LiB⁷⁺ at a bond length of 0.8: a lower bound from the local energy, built term by term

An electron moves around two fixed nuclei on the z axis: A, of charge 5, at z = −0.4, and B, of charge 3, at z = 0.4. The boron nucleus is A, not B. The electron's distances are a from A and b from B. E is the ground-state energy. In atomic units, without the constant Coulomb energy between A and B,
  H = −∇²/2 + V, with V = −5/a − 3/b.
A large variational calculation gives E ≈ −16.3739 (computed), and the continuum starts at 0. The task is to prove a lower bound without a basis set.

The configurations are |a − b| ≤ 0.8 ≤ a + b. Let c = (a² + b² − 0.64)/(2ab), the cosine of the angle between the directions to A and B. The lowest state is unique and has no nodes, so it is a function of a and b. With Δ = ∇²,
  |∇a|² = 1, |∇b|² = 1, ∇a·∇b = c, Δa = 2/a, Δb = 2/b.

The local energy of φ = exp(−S) is
  W = Hφ/φ = V + ΔS/2 − |∇S|²/2.
For any state ψ of this form, integration by parts gives ⟨ψ|H − W|ψ⟩ = ∫|∇ψ − ψ∇φ/φ|²/2 ≥ 0, so E ≥ inf W (Barta's inequality). Here S must be finite inside the region. It may have cusps, but no kink across a surface, which would add a delta function to W. W is concave in the coefficients of S, so optimizing them is a convex problem with one constraint for each configuration, and only a few constraints are active. Adding a multiple of f to S changes W at the rate Δf/2 − ∇S·∇f. It can raise the best bound by at most its coefficient times the sum of these rates, weighted by the active constraints' Lagrange multipliers. Limits are for ε → 0⁺. Where W diverges, the constraint is that its leading coefficient is not negative, and the rates are those of that coefficient. The rates use the printed coefficients. Multipliers and optimized values are only computed. The multipliers add up to 1, apart from those where W diverges, and negligible ones are left out. “Proved” means that W ≥ the bound, with its denominators cleared, was verified rigorously for all configurations by Bernstein subdivision. Proved bounds are rounded down, and the gaps and their percentages come from the bounds and E as printed.

Start with S = αa + βb, for which
  W = (α − 5)/a + (β − 3)/b − α²/2 − β²/2 − αβc.
With β = 3 and α = 5, E ≥ −32 is proved, which leaves a gap of 16 to the computed E.
At the optimum, the active constraints are:
  (1) a = 0.5, b = 1.3 (on the axis, on the side of A): W = −α²/2 − αβ − β²/2 + 2α + 10β/13 − 160/13, multiplier 1
  (2) a = 0.8 + ε, b = ε (at B): εW → β − 3, multiplier 7.2
  (3) a = ε, b = 0.8 + ε (at A): εW → α − 5, multiplier 6
Constraint (1) lies on a = b − 0.8, where
  W = (β − 3)/b − (α + β)²/2 + 5(α − 5)/(5b − 4).

Each new term comes from a scan of simple ones, with constants sized from the variational wave function. Every candidate in turn is added, with all the coefficients roughly optimized, and one is picked by how much of the gap it closes, with a penalty for a long Δf. The other candidates shown are sampled afterwards, favouring those that gain, but leaving out any that beat it or nearly tie. Pairs of the candidates shown are tried too, though some may be skipped. A pair is kept only if it looks clearly better than those tried that include the term picked and have no tiny coefficient. The search also tries dropping a term that it added earlier, or changing any constant in it. These tries are reported only when they are adopted.

Round 1. About 40 candidates are tried for a term γf, including these:
  f = ln(a² + b²), Δf = 12/(a² + b²) − 4a²/(a² + b²)² − 4b²/(a² + b²)² − 8abc/(a² + b²)².
  f = b/(1 + a), Δf = 2/(b(1 + a)) − 2b/(a(1 + a)²) − 2c/(1 + a)² + 2b/(1 + a)³.
  f = ln(0.1 + a²), Δf = 6/(0.1 + a²) − 4a²/(0.1 + a²)².
  f = 1/(a + b), Δf = −32/(25ab(a + b)³).
  f = ln(1 + (a − b)²), Δf = 4(a − b)/(a(1 + (a − b)²)) − 4(a − b)/(b(1 + (a − b)²)) + 4(1 − c)/(1 + (a − b)²) + 8(a − b)²(c − 1)/(1 + (a − b)²)².
One more from the sample is left out, because its weighted sum of rates is unreliable.
With all the coefficients optimized again:
  f | rates at (1), (2), (3) | weighted sum | best γ | bound
  ln(a² + b²) | −13, 0, 0 | −13 | no gain (meaning under about 1% of what is left to gain)
  b/(1 + a) | −1.4, 0.56, −0.8 | −2.2 | −4.6 | −24.5
  ln(0.1 + a²) | −18, 0, 0 | −18 | no gain
  1/(a + b) | 4.8, −1.6, −1.6 | −16 | no gain
  ln(1 + (a − b)²) | −1.2, −0.98, −0.98 | −14 | −1.4 | −17.0
Keep ln(1 + (a − b)²), so that S = αa + βb + γ ln(1 + (a − b)²).
With γ = −1.4, β = 1.7 and α = 3.67, E ≥ −17.03 is proved, which leaves a gap of 0.66.
At the optimum, the active constraints are:
  (1) a = 0.273, b = 0.733 (on the side of A): multiplier 0.75
  (2) a = 0.105, b = 0.905 (on the axis, on the side of A): multiplier 0.22
  (3) a = 0.9, b = 0.1 (on the axis, on the side of B): multiplier 0.03
Constraint (3) lies on a = 0.8 + b, where
  W = (41β − 40γ − 123)/(41b) − (α + β)²/2 + 5(41α + 40γ − 205)/(41(4 + 5b)).

Round 2. About 40 candidates are tried for a term δf, including these:
  f = a/(2 + b), Δf = 2/(a(2 + b)) − 2a/(b(2 + b)²) − 2c/(2 + b)² + 2a/(2 + b)³.
  f = (a − b)²/(0.1 + (a − b)²), Δf = 4(16 − 555a² + 1110ab − 555b² + 250a⁴ − 1000a³b + 1500a²b² − 1000ab³ + 250b⁴)/(5ab(1 + 10a² − 20ab + 10b²)³).
  f = ln(1 + ab), Δf = 2a/(b(1 + ab)) + 2b/(a(1 + ab)) + 2c/(1 + ab) − a²/(1 + ab)² − b²/(1 + ab)² − 2abc/(1 + ab)².
  f = (a − b)³, Δf = −6a²/b + 30a + 6b²/a − 30b − 12ac + 12bc.
  f = 1/(a + b).
With all the coefficients optimized again:
  f | rates at (1), (2), (3) | weighted sum | best δ | bound
  a/(2 + b) | −0.39, 1.4, −3.1 | −0.078 | −1.2 | −16.91
  (a − b)²/(0.1 + (a − b)²) | −1.8, −2.5, −2.6 | −2.0 | −0.051 | −16.90
  ln(1 + ab) | −0.65, 3.5, 3.9 | 0.40 | 0.32 | −16.92
  (a − b)³ | −4.28, 16.2, −17.1 | −0.16 | no gain
  1/(a + b) | 1.8, 4.0, 3.6 | 2.3 | 0.052 | −16.89
Keep 1/(a + b), so that S = αa + βb + γ ln(1 + (a − b)²) + δ/(a + b).
With δ = 0.05, γ = −1.38, β = 1.735 and α = 3.74, E ≥ −16.91 is proved, which leaves a gap of 0.54.
At the optimum, the active constraints are:
  (1) a = 0.337, b = 0.795 (on the side of A): multiplier 0.71
  (2) a = 0.155, b = 0.955 (on the axis, on the side of A): multiplier 0.17
  (3) a = 0.17, b = 0.63 (between A and B, on the side of A): multiplier 0.12
  (4) a = ε, b = 0.8 + ε (at A): εW → α − 40γ/41 − 25δ/16 − 5, multiplier 0.97
  (5) a = 0.8 + ε, b = ε (at B): εW → β − 40γ/41 − 25δ/16 − 3, multiplier 0.27
Constraint (3) lies on a = 0.4 + 0.5ℓ, b = 0.4 − 0.5ℓ for some ℓ, where
  W = 4γ/(1 + ℓ²) + 20γℓ/((1 + ℓ²)(4 + 5ℓ)) − 20γℓ/((1 + ℓ²)(4 − 5ℓ)) − 8γℓ²/(1 + ℓ²)² + 5(16α − 25δ − 80)/(8(4 + 5ℓ)) + 5(16β − 25δ − 48)/(8(4 − 5ℓ)) − (α − β + 4γℓ/(1 + ℓ²))²/2.

Round 3. About 40 candidates are tried for a term ηf, including these:
  f = ln(1 + ab).
  f = b/(0.1 + a), Δf = 2/(b(0.1 + a)) − 2b/(a(0.1 + a)²) − 2c/(0.1 + a)² + 2b/(0.1 + a)³.
  f = (a − b)²/(0.1 + (a − b)²).
  f = ln(0.9 + a − b), Δf = 2/(a(0.9 + a − b)) − 2/(b(0.9 + a − b)) + 2(c − 1)/(0.9 + a − b)².
  f = ln(0.1 + (a − b)²), Δf = 4(a − b)/(a(0.1 + (a − b)²)) − 4(a − b)/(b(0.1 + (a − b)²)) + 4(1 − c)/(0.1 + (a − b)²) + 8(a − b)²(c − 1)/(0.1 + (a − b)²)².
With all the coefficients optimized again:
  f | rates at (1), (2), (3), (4), (5) | weighted sum | best η | bound
  ln(1 + ab) | −1.4, 0.70, 0.90, 0.8, 0.8 | 0.23 | no gain
  b/(0.1 + a) | 16, 9.6, 51, −80, 1.1 | −58 | no gain
  (a − b)²/(0.1 + (a − b)²) | −1.4, −1.6, −3.4, −0.29, −0.29 | −2.0 | −0.051 | −16.79
  ln(0.9 + a − b) | −7.7, 54, −19, 10, −0.59 | 11 | 0.0048 | −16.86
  ln(0.1 + (a − b)²) | 2.8, −12, 6.9, −2.2, −2.2 | −2.0 | −0.042 | −16.84
Keep (a − b)²/(0.1 + (a − b)²), so that S = αa + βb + γ ln(1 + (a − b)²) + δ/(a + b) + η(a − b)²/(0.1 + (a − b)²).
With η = −0.05, δ = 0.05, γ = −1.38, β = 1.73 and α = 3.72, E ≥ −16.81 is proved, which leaves a gap of 0.44.

So far, S = 3.72a + 1.73b − 1.38 ln(1 + (a − b)²) + 0.05/(a + b) − 0.05(a − b)²/(0.1 + (a − b)²)
gives E ≥ −16.81. The gap is 2.8% of the first one, and 2.7% of the binding energy. Optimized, all the terms give −16.79, and leaving out one that was added earlier would give:
  without ln(1 + (a − b)²): −29.4
  without 1/(a + b): −16.90

The search went further. Those steps are left out, as each gained little or was not proved, but they did lead to a better bound. The best one proved is E ≥ −16.78, which leaves a gap of 0.41, and comes from
  S = 3.7a + 1.74b − 1.36 ln(1 + (a − b)²) + 0.05/(a + b) − 0.053(a − b)²/(0.1 + (a − b)²) + 0.005 ln(0.9 + a − b).